Hydrogen in a hard sphere with a field gradient and a magnetic field

In atomic units and without spin, H = ½(p + A)² − 1/r + 0.02(2z² − x² − y²), with A = 0.1(−y, x, 0), in the continuum ball r < 6, with ψ = 0 at its wall. Enclose E, the lowest level with L_z = −1 and odd parity in z. Levels are counted within that sector.

Bounds are rounded outwards (lower ones and floors down, upper ones up). Gaps come from the printed numbers.

Split off U = 0.02(2z² − x² − y²) + 0.005(x² + y²), which is at least −0.72 in the ball. The rest, including 0.1L_z, separates, and local energies bound its first levels:
level | orbital | at least | with U = −0.72
1 | 3d | 0.0803 | −0.6397
2 | 5g | 0.5875 | −0.1325
3 | 4d | 0.7020 | −0.0180
4 | 7i | 1.2092 | 0.4892
5 | 6g | 1.5100 | 0.7900

Try f = r²(6 − r)Y(2, −1), where Y(ℓ, m) are normalized spherical harmonics with Condon–Shortley signs.
  (2z² − x² − y²)Y(2, −1) = r²[(2/7)Y(2, −1) + (2√6/7)Y(4, −1)], and ⟨r²⟩ = 1008/55.
  (x² + y²)Y(2, −1) = r²[(4/7)Y(2, −1) − (2√6/21)Y(4, −1)], and ⟨r²⟩ = 1008/55.
With ⟨½p²⟩ = 1/2 and ⟨1/r⟩ = 1/4, E ≤ 0.5 − 0.25 − 0.1 + 0.10473 + 72/1375 ≤ 0.3071, and the variance is 0.2162. Temple's bound E ≥ ⟨H⟩ − variance/(ρ − ⟨H⟩) needs a floor ρ under level 2 but above ⟨H⟩, and −0.1325 is too low.

To raise it, replace U by sU − 0.72(1 − s), so that every level rises with s. A floor ρ for one level then stays valid at larger s. There, each negative root of (H − ρ)v = μ(H − ρ)²v in a basis gives a floor ρ + 1/μ for one of the levels below (Lehmann). With 56 polynomials, and each s chosen beforehand from their Ritz values:
s | floor used | new floors, from level 1 | seconds, given the matrices
0.3 | 0.7900 for level 5 | −0.3938, 0.1272, 0.2454, 0.7739 | 0.004
0.85 | 0.7739 for level 4 | 0.0274, 0.5379, 0.7621 | 0.004
1 | 0.7621 for level 3 | 0.1369, 0.6444 | 0.003
With ρ = 0.6444 as the floor for level 2, the single function f gives about 0.30709 − 0.2162/0.3373, so E ≥ −0.34. Four orthogonal functions, each normalized, do better:
function | row of H | row of H² | coefficient
r²(6 − r)Y(2, −1) | 0.3071, 0.2981, 0.2503, 0 | 0.31054, 0.75519, 0.38865, 0.24054 | 30
r²(6 − r)(r − 21/5)Y(2, −1) | 0.2981, 1.0723, 0.1553, 0.1919 | 0.75519, 2.74051, 0.55639, 0.92832 | −7
r⁴(6 − r)Y(4, −1) | 0.2503, 0.1553, 1.0253, 0.5860 | 0.38865, 0.55639, 2.01031, 3.75188 | −7
r⁴(6 − r)(r − 33/7)Y(4, −1) | 0, 0.1919, 0.5860, 2.3604 | 0.24054, 0.92832, 3.75188, 12.69551 | 2
That mixture has ⟨H⟩ ≈ 151.7242/1002 ≈ 0.1514, ⟨H²⟩ ≈ 34.99084/1002 ≈ 0.03492 and variance 0.0120, so 0.127 ≤ E ≤ 0.152.

Lehmann's lower bound is Temple's for the best mixture. Here it and Ritz's upper bound use polynomials in r, x, y and z that vanish at the wall, and Δ ≈ 0.507 is the distance to level 2.
degree | functions | Lehmann from 0.6444 | Ritz | gap/Δ | seconds, given the matrices
3 | 1 | −0.34 | 0.31 | 1.3 | 0.003
4 | 2 | 0.08 | 0.21 | 0.26 | 0.003
5 | 4 | 0.127 | 0.159 | 0.063 | 0.004
6 | 6 | 0.1337 | 0.1422 | 0.017 | 0.004
7 | 9 | 0.1366 | 0.1386 | 0.0039 | 0.004
9 | 16 | 0.136936 | 0.137002 | 1.3e-4 | 0.004
11 | 25 | 0.1369440 | 0.1369457 | 3.4e-6 | 0.004
13 | 36 | 0.13694448 | 0.13694460 | 2.4e-7 | 0.005
The first floor, −0.1325, is below E itself.

The best function has ⟨2z² − x² − y²⟩ ≈ −2.49 (f has 5.24) and ⟨x² + y²⟩ ≈ 10.6 (f has 10.5), and its largest weights are 0.8997 on Y(2, −1), 0.0963 on Y(4, −1), 0.0039 on Y(6, −1), 7.9e-5 on Y(8, −1) and 9.1e-7 on Y(10, −1) (uncertified).

Scaling the applied fields:
factor | steps in s | level 2's floor before | after | lower | upper
0.1 | 1 | 0.6055 | 0.6918 | 0.178023 | 0.178024
0.3 | 1 | 0.4415 | 0.6896 | 0.170860 | 0.170861
0.7 | 2 | 0.1135 | 0.6641 | 0.151428 | 0.151430
1 | 3 | −0.1325 | 0.6444 | 0.136944 | 0.136945
1.3 | 5 | −0.3785 | 0.6297 | 0.125874 | 0.125875